Local energies for the quantum Fredrickson–Andersen model on a triangular prism

The bonds ⟨ij⟩ are 1–2, 1–3, 1–4, 2–3, 2–5, 3–6, 4–5, 4–6, 5–6. Each site is 0 or 1 (excited, at energy δ), and at least one is excited. A site flips with amplitude −g times its number of excited neighbours. Enclose the lowest eigenvalue E₀ for
  (a) g = 1; δ = 1
  (b) g = 3; δ = 1

Bounds are rounded outwards (lower ones down, upper ones up). Percentages come from the rounded numbers as printed.

(a) No off-diagonal element is positive, so by Perron–Frobenius some ground state is nonnegative and has every symmetry. Up to the site permutations (1 5 3 4 2 6) and (1 2)(4 5), the amplitudes (with their weights) are ψ₁ on 100000 (6), ψ₂ on 110000 (6), ψ₃ on 100100 (3), ψ₄ on 100010 (6), ψ₅ on 111000 (2), ψ₆ on 110100 (12), ψ₇ on 110001 (6), ψ₈ on 111100 (6), ψ₉ on 110110 (3), ψ₁₀ on 110101 (6), ψ₁₁ on 111110 (6), ψ₁₂ on 111111 (1). The weight w counts the configurations that share an amplitude. H is symmetric for the squared norm Σ wψ², and ⟨H⟩ = Σ wψ(Hψ)/Σ wψ². On the amplitudes, H acts as
  (Hψ)₁ = ψ₁ − 2ψ₂ − ψ₃
  (Hψ)₂ = −2ψ₁ + 2ψ₂ − 2ψ₅ − 2ψ₆
  (Hψ)₃ = −2ψ₁ + 2ψ₃ − 4ψ₆
  (Hψ)₄ = 2ψ₄ − 4ψ₆ − 2ψ₇
  (Hψ)₅ = −6ψ₂ + 3ψ₅ − 3ψ₈
  (Hψ)₆ = −ψ₂ − ψ₃ − 2ψ₄ + 3ψ₆ − 2ψ₈ − 2ψ₉ − ψ₁₀
  (Hψ)₇ = −2ψ₄ + 3ψ₇ − 3ψ₈ − 4ψ₁₀
  (Hψ)₈ = −ψ₅ − 4ψ₆ − 3ψ₇ + 4ψ₈ − 4ψ₁₁
  (Hψ)₉ = −8ψ₆ + 4ψ₉ − 4ψ₁₁
  (Hψ)₁₀ = −2ψ₆ − 4ψ₇ + 4ψ₁₀ − 6ψ₁₁
  (Hψ)₁₁ = −4ψ₈ − 2ψ₉ − 6ψ₁₀ + 5ψ₁₁ − 3ψ₁₂
  (Hψ)₁₂ = −18ψ₁₁ + 6ψ₁₂
The row sums are −2, −4, −4, −4, −6, −6, −6, −8, −8, −8, −10, −12, so E₀ ≥ −12 (Gershgorin).

For any positive ψ, the lowest level is a weighted average of the entry-by-entry ratios Hψ/ψ, as the overlap of ψ with that nonnegative ground state shows. So the least ratio is a lower bound (Barta), while ⟨H⟩ is an upper bound. ψ = (1, 1, 1, 2, 2, 2, 3, 3, 3, 4, 5, 6) gives Hψ = (−2, −8, −8, −10, −9, −16, −20, −27, −24, −30, −35, −54), with ratios of about −2, −8, −8, −5, −4.5, −8, −6.67, −9, −8, −7.5, −7, −9. The least gives E₀ ≥ −9, and ⟨H⟩ = (−12 − 48 − 24 − 120 − 36 − 384 − 360 − 486 − 216 − 720 − 1050 − 324)/(6 + 6 + 3 + 24 + 8 + 48 + 54 + 54 + 27 + 96 + 150 + 36) = −945/128 ≤ −7.3828.

ψ = (1, 2, 2, 3, 3, 4, 5, 6, 6, 7, 9, 12) gives Hψ = (−5, −12, −14, −20, −21, −29, −37, −46, −44, −54, −69, −90), with ratios of about −5, −6, −7, −6.67, −7, −7.25, −7.4, −7.67, −7.33, −7.71, −7.67, −7.5. The least gives E₀ ≥ −54/7 ≥ −7.7143, and ⟨H⟩ = (−30 − 144 − 84 − 360 − 126 − 1392 − 1110 − 1656 − 792 − 2268 − 3726 − 1080)/(6 + 24 + 12 + 54 + 18 + 192 + 150 + 216 + 108 + 294 + 486 + 144) = −532/71 ≤ −7.4929.

Hence −7.7143 ≤ E₀ ≤ −7.4929, a gap of 2.6% of the trial energy's depth below the best unsymmetrized configuration (at 1). Numerically (uncertified) E₀ ≈ −7.5129, so the lower bound has 91% of the slack.

(b) Now
  (Hψ)₁ = ψ₁ − 6ψ₂ − 3ψ₃
  (Hψ)₂ = −6ψ₁ + 2ψ₂ − 6ψ₅ − 6ψ₆
  (Hψ)₃ = −6ψ₁ + 2ψ₃ − 12ψ₆
  (Hψ)₄ = 2ψ₄ − 12ψ₆ − 6ψ₇
  (Hψ)₅ = −18ψ₂ + 3ψ₅ − 9ψ₈
  (Hψ)₆ = −3ψ₂ − 3ψ₃ − 6ψ₄ + 3ψ₆ − 6ψ₈ − 6ψ₉ − 3ψ₁₀
  (Hψ)₇ = −6ψ₄ + 3ψ₇ − 9ψ₈ − 12ψ₁₀
  (Hψ)₈ = −3ψ₅ − 12ψ₆ − 9ψ₇ + 4ψ₈ − 12ψ₁₁
  (Hψ)₉ = −24ψ₆ + 4ψ₉ − 12ψ₁₁
  (Hψ)₁₀ = −6ψ₆ − 12ψ₇ + 4ψ₁₀ − 18ψ₁₁
  (Hψ)₁₁ = −12ψ₈ − 6ψ₉ − 18ψ₁₀ + 5ψ₁₁ − 9ψ₁₂
  (Hψ)₁₂ = −54ψ₁₁ + 6ψ₁₂
The row sums are −8, −16, −16, −16, −24, −24, −24, −32, −32, −32, −40, −48, so E₀ ≥ −48.

ψ = (1, 1, 1, 1, 2, 2, 2, 3, 3, 3, 4, 6) gives Hψ = (−8, −28, −28, −34, −39, −51, −63, −84, −84, −96, −142, −180), with ratios −8, −28, −28, −34, −19.5, −25.5, −31.5, −28, −28, −32, −35.5, −30. The least gives E₀ ≥ −71/2 = −35.5, and ⟨H⟩ = (−48 − 168 − 84 − 204 − 156 − 1224 − 756 − 1512 − 756 − 1728 − 3408 − 1080)/(6 + 6 + 3 + 6 + 8 + 48 + 24 + 54 + 27 + 54 + 96 + 36) = −2781/92 ≤ −30.2282.

ψ = (1, 2, 2, 3, 3, 4, 6, 7, 7, 9, 12, 17) gives Hψ = (−17, −44, −50, −78, −90, −129, −171, −227, −212, −276, −381, −546), with ratios of about −17, −22, −25, −26, −30, −32.25, −28.5, −32.43, −30.29, −30.67, −31.75, −32.12. The least gives E₀ ≥ −227/7 ≥ −32.4286, and ⟨H⟩ = (−102 − 528 − 300 − 1404 − 540 − 6192 − 6156 − 9534 − 4452 − 14904 − 27432 − 9282)/(6 + 24 + 12 + 54 + 18 + 192 + 216 + 294 + 147 + 486 + 864 + 289) ≤ −31.0630.

Hence −32.4286 ≤ E₀ ≤ −31.0630, a gap of 4.3% of the trial energy's depth below the best unsymmetrized configuration (at 1). Numerically E₀ ≈ −31.1849, so the lower bound has 91% of the slack.